Electron capture from Be³⁺ (n = 3) into Al¹²⁺ (n = 8)

An electron in ℝ³ has H = −½Δ − 13/r_A − 4/r_B in atomic units, with A and B fixed R apart. In ξ = (r_A+r_B)/R and η = (r_B−r_A)/R, the level 8hσ of AlBe¹⁶⁺ has axial angular momentum m = 0, 2 nodes in ξ and 5 nodes in η, and 9iσ has one more in η (the names are those of the united atom). How close do their energies E come for 12 ≤ R ≤ 20?

Bounds are rounded outwards (lower ones down, upper ones up). Percentages and the tables' bounds on the gap come from the printed numbers.

A's n = 8 parabolic state with n₁ = 2, n₂ = 5 has E ≈ −169/128 − 4/R − 144/(13R²) + 1152/(169R³), and B's n = 3 state with n₂ = 0 has E ≈ −8/9 − 13/R + 117/(4R²) − 117/(2R³). To order 1/R these uncertified curves meet at 9/(497/1152) = 20.9, and with all their terms at 15.4. Their combinations have 5 + 0 = 5 or 6 nodes in η.

With E = −2p²/R², 2r_Ar_B(H−E) is the sum of X = −∂(ξ²−1)∂ + p²(ξ²−1) − 17Rξ on ξ > 1 and Y = −∂(1−η²)∂ + p²(1−η²) − 9Rη on |η| < 1. Both levels use X's third eigenvalue α, with Y's sixth or seventh β. Those never coincide, so 8hσ and 9iσ can't cross. As α + β grows with p and vanishes at a level, the level is above a trial energy exactly when α + β > 0 there. On Laguerre and Legendre series, X and Y are diagonal plus a sum of squares. Dropping the squares beyond a cut gives exact floors under α and β, and zeroing the coefficients beyond it gives ceilings.
At R = 15.6142 and p = 14.0528, 8hσ has α ≤ −161.7444 and β ≤ 161.7422, so α + β ≤ −0.0022, and 9iσ has α ≥ −161.745 and β ≥ 161.747, so α + β ≥ 0.002. In Y, 197.5(1−η²) − 140.5η crests at η = −0.36 with the value 222.5, 60.8 above 8hσ's β ≈ 161.7, so the electron has to tunnel from B to A.

At 15.6142, cuts at N Laguerre and L Legendre terms give:
N | L | 8hσ | 9iσ | apart by at least | time
4 | 18 | [−1.705, −1.612] | [−1.680, −1.596] | overlap | 9 ms
5 | 20 | [−1.631, −1.619] | [−1.622, −1.617] | overlap | 9 ms
5 | 23 | [−1.6216, −1.6198] | [−1.6210, −1.6197] | overlap | 10 ms
6 | 23 | [−1.62015, −1.62001] | [−1.62001, −1.61995] | overlap | 10 ms
6 | 26 | [−1.620041, −1.620024] | [−1.619984, −1.619968] | 0.00004 | 10 ms
7 | 26 | [−1.6200275, −1.6200271] | [−1.6199713, −1.6199708] | 0.0000558 | 10 ms

From 12 to 20 the two trade places. The last column has each one's probability (uncertified) of being on B's side of the crest in Y's potential.
R | 8hσ | 9iσ | gap ≤ | on B
12 | [−1.810, −1.809] | [−1.729, −1.728] | 0.082 | >0.99, <0.01
15.61 | [−1.620183, −1.620182] | [−1.620083, −1.620082] | 0.00011 | 0.91, 0.09
15.613 | [−1.620068, −1.620067] | [−1.620007, −1.620006] | 6.2×10⁻⁵ | 0.69, 0.31
15.6142 | [−1.62002718, −1.62002717] | [−1.61997093, −1.61997092] | 5.63×10⁻⁵ | 0.49, 0.51
15.616 | [−1.619976, −1.619975] | [−1.619909, −1.619908] | 6.8×10⁻⁵ | 0.23, 0.77
15.62 | [−1.61988, −1.61987] | [−1.61976, −1.61975] | 0.00013 | 0.05, 0.95
20 | [−1.547, −1.546] | [−1.475, −1.474] | 0.073 | <0.01, >0.99

A table says nothing between its rows, but the product RE falls as R grows, by the virial theorem. So on a stretch [x, y] the gap is at least (y × 9iσ's floor at y − x × 8hσ's ceiling at x)/y. For instance,
on [19.11, 20], (19.11×1.558 − 20×1.475)/20 ≥ 0.0136;
on [18.41, 19.11], (18.41×1.568 − 19.11×1.5)/19.11 ≥ 0.0105;
on [17.86, 18.41], (17.86×1.577 − 18.41×1.52)/18.41 ≥ 0.00988;
on [15.61433, 15.61462], (15.61433×1.620023 − 15.61462×1.619958)/15.61462 ≥ 3.49×10⁻⁵;
on [15.61404, 15.61433], (15.61404×1.620032 − 15.61433×1.619967)/15.61433 ≥ 3.49×10⁻⁵;
on [15.61375, 15.61404], (15.61375×1.620041 − 15.61404×1.619976)/15.61404 ≥ 3.49×10⁻⁵;
on [12.58, 13.14], (12.58×1.772 − 13.14×1.687)/13.14 ≥ 0.00948;
on [12, 12.58], (12×1.809 − 12.58×1.707)/12.58 ≥ 0.0185.
87 stretches prove a gap of at least 3.00×10⁻⁵, 137 stretches (2.3 s) prove 5.20×10⁻⁵, and 246 stretches (3.5 s) prove 5.55×10⁻⁵. So the least gap is in [5.55×10⁻⁵, 5.63×10⁻⁵], which fixes it to 1.4%; its top end is 0.0063% of Be³⁺'s n = 3 binding energy.

The slopes of the two series differ by 9/R² − 80.7/R³ + 196/R⁴ = 0.0190 at R = 15.6. With that, Landau–Zener theory (no bound) gives even odds of capture in one passage at the radial speed π(5.63×10⁻⁵)²/(2 ln 2 × 0.0190) = 3.8×10⁻⁷.